Lowest level of a polyomino of 17 squares with free and repulsive walls

· · · · · · · A ·
B · · · · · · C D
E F G H I J K L ·
M · · · N O · · ·
· · · · P Q · · ·

In the union of these 17 unit squares, a particle has the energy ∫|∇ψ|² + ∮αψ², so that ∂ψ/∂n + αψ = 0 on the boundary. Here α = 3 along the bottom of FGH and the top of A; and α = 0 (free, or Neumann) on every other wall. Bound the lowest eigenvalue λ, in the continuum. Then bound the probabilities of some well-occupied squares.

Bounds, including those on probabilities, are rounded outwards (lower ones down, upper ones up). Gaps and the probabilities' ranges come from the printed bounds.

A constant ψ gives λ ≤ (3×4)/17 = 12/17. Along a straight run of squares, the energy per unit probability is at least the lowest level of an interval with the same length and end coefficients.

direction | runs | length | α at the ends | level ≥
along x | A, B, M | 1 | 0, 0 | 0
along x | CD, NO, PQ | 2 | 0, 0 | 0
along x | EFGHIJKL | 8 | 0, 0 | 0
along y | ACL | 3 | 0, 3 | 0.222
along y | BEM, INP, JOQ | 3 | 0, 0 | 0
along y | D, K | 1 | 0, 0 | 0
along y | F, G, H | 1 | 0, 3 | 1.421

No square's two runs are cheaper than B's, so slicing gives only λ ≥ 0.

From above, try a piecewise bilinear ψ with these corner values:

 ·  ·  ·  ·  ·  ·  ·  3  3  ·
 1  0  ·  ·  ·  ·  · 11 12 15
 0  0  1  4  9 15 18 17 16 15
 0  0  0  1  8 16 18 18 18  ·
 0  0  ·  · 18 18 19  ·  ·  ·
 ·  ·  ·  · 20 20 20  ·  ·  ·

Summed over A to Q, ∫|∇ψ|² = (436 + 4 + 154 + 46 + 0 + 4 + 52 + 244 + 298 + 40 + 4 + 16 + 0 + 376 + 28 + 24 + 16)/6 = 871/3 and ∫ψ² = (2110 + 4 + 7132 + 7588 + 0 + 4 + 106 + 1210 + 5332 + 10120 + 11344 + 10720 + 0 + 8272 + 11356 + 13008 + 13348)/36 = 50827/18. The integral of ψ² is 101/3 where α = 3. So λ ≤ 7044/50827 ≤ 0.1386.

Hersch's method gives each shared edge its own number p, and adds p∫ψ² over that edge to the energy on one side and −p∫ψ² on the other, which changes nothing in total. Each square then separates into intervals with these Robin coefficients at their ends (α at walls), and λ is at least the lowest square's level. The table gives each interval's two coefficients and its ground state, with rounded constants and coordinates measured within the square, and adds up the exact levels, each rounded down.

square | x ends: ground state | y ends: ground state | level ≥
A | (0, 0): 1 | (−0.705, 3): sin(0.319(1−y) + 0.11) | 0.101
B | (0, 0): 1 | (0.105, 0): cos(0.318(1−y)) | 0.101
C | (0, −0.105): cosh(0.330x) | (−0.272, 0.705): sin(0.459(1−y) + 0.58) | −0.109 + 0.210 = 0.101
D | (0.105, 0): cos(0.318(1−x)) | (0, 0): 1 | 0.101
E | (0, 0.355): cos(0.563x) | (−0.105, −0.105): cosh(0.462y − 0.23) | 0.316 − 0.214 = 0.102
F | (−0.355, −0.781): cosh(1.15x − 0.32) | (3, 0): cos(1.19(1−y)) | −1.320 + 1.421 = 0.101
G | (0.781, −1.105): cosh(1.15x + 0.83) | (3, 0): cos(1.19(1−y)) | −1.319 + 1.421 = 0.102
H | (1.105, −1.144): cosh(1.15x + 2.0) | (3, 0): cos(1.19(1−y)) | −1.319 + 1.421 = 0.102
I | (1.144, −0.199): sin(0.735x + 0.57) | (−0.384, 0): cosh(0.662(1−y)) | 0.540 − 0.439 = 0.101
J | (0.199, 0.03): cos(0.467x − 0.40) | (−0.112, 0): cosh(0.341(1−y)) | 0.218 − 0.117 = 0.101
K | (−0.03, 0.14): cos(0.319x + 0.094) | (0, 0): 1 | 0.102
L | (−0.14, 0): cosh(0.383(1−x)) | (0, 0.272): cos(0.499y) | −0.147 + 0.249 = 0.102
M | (0, 0): 1 | (0, 0.105): cos(0.318y) | 0.101
N | (0, −0.095): cosh(0.313x) | (−0.12, 0.384): cos(0.447y + 0.26) | −0.099 + 0.200 = 0.101
O | (0.095, 0): cos(0.303(1−x)) | (−0.092, 0.112): cos(0.0981y + 0.75) | 0.092 + 0.009 = 0.101
P | (0, −0.013): cosh(0.114x) | (0, 0.12): cos(0.340y) | −0.014 + 0.115 = 0.101
Q | (0.013, 0): cos(0.114(1−x)) | (0, 0.092): cos(0.299y) | 0.012 + 0.089 = 0.101

Hence λ ≥ 0.101, set by A, B, C, D, F, I, J, M, N, O, P and Q. Subdividing tightens this. Each row below uses the optimal p on its grid for the lower bound, and Rayleigh–Ritz with piecewise biquadratic functions for the upper one. Graded parts grow as 1:3:5:… from both ends.

parts per side | numbers p | functions | lower | upper | gap/upper | time
1 | 18 | 101 | 0.101 | 0.121 | 17% | 10 ms
2 equal | 104 | 337 | 0.1090 | 0.1179 | 7.5% | 20 ms
4 graded | 480 | 1217 | 0.1137 | 0.1163 | 2.2% | 60 ms
8 graded | 2048 | 4609 | 0.11531 | 0.11597 | 0.57% | 0.2 s
16 graded | 8448 | 17921 | 0.11575 | 0.11592 | 0.15% | 1.0 s

Add a potential ±v where the ground state has probability P. As a trial state it gives λ(±v) ≤ λ ± vP, so with λ ≤ 0.11592, Hersch's lower bounds on λ(+v) and λ(−v) confine P.

place | v | λ(+v) ≥ | λ(−v) ≥ | proved range of P | best trial state
Q | 0.05 | 0.12257 | 0.10818 | 13.3% to 15.5% | 14.4%
P | 0.05 | 0.12224 | 0.10851 | 12.6% to 14.9% | 13.7%
O | 0.1 | 0.12741 | 0.10306 | 11.4% to 12.9% | 12.2%
K | 0.05 | 0.12064 | 0.11037 | 9.4% to 11.1% | 10.3%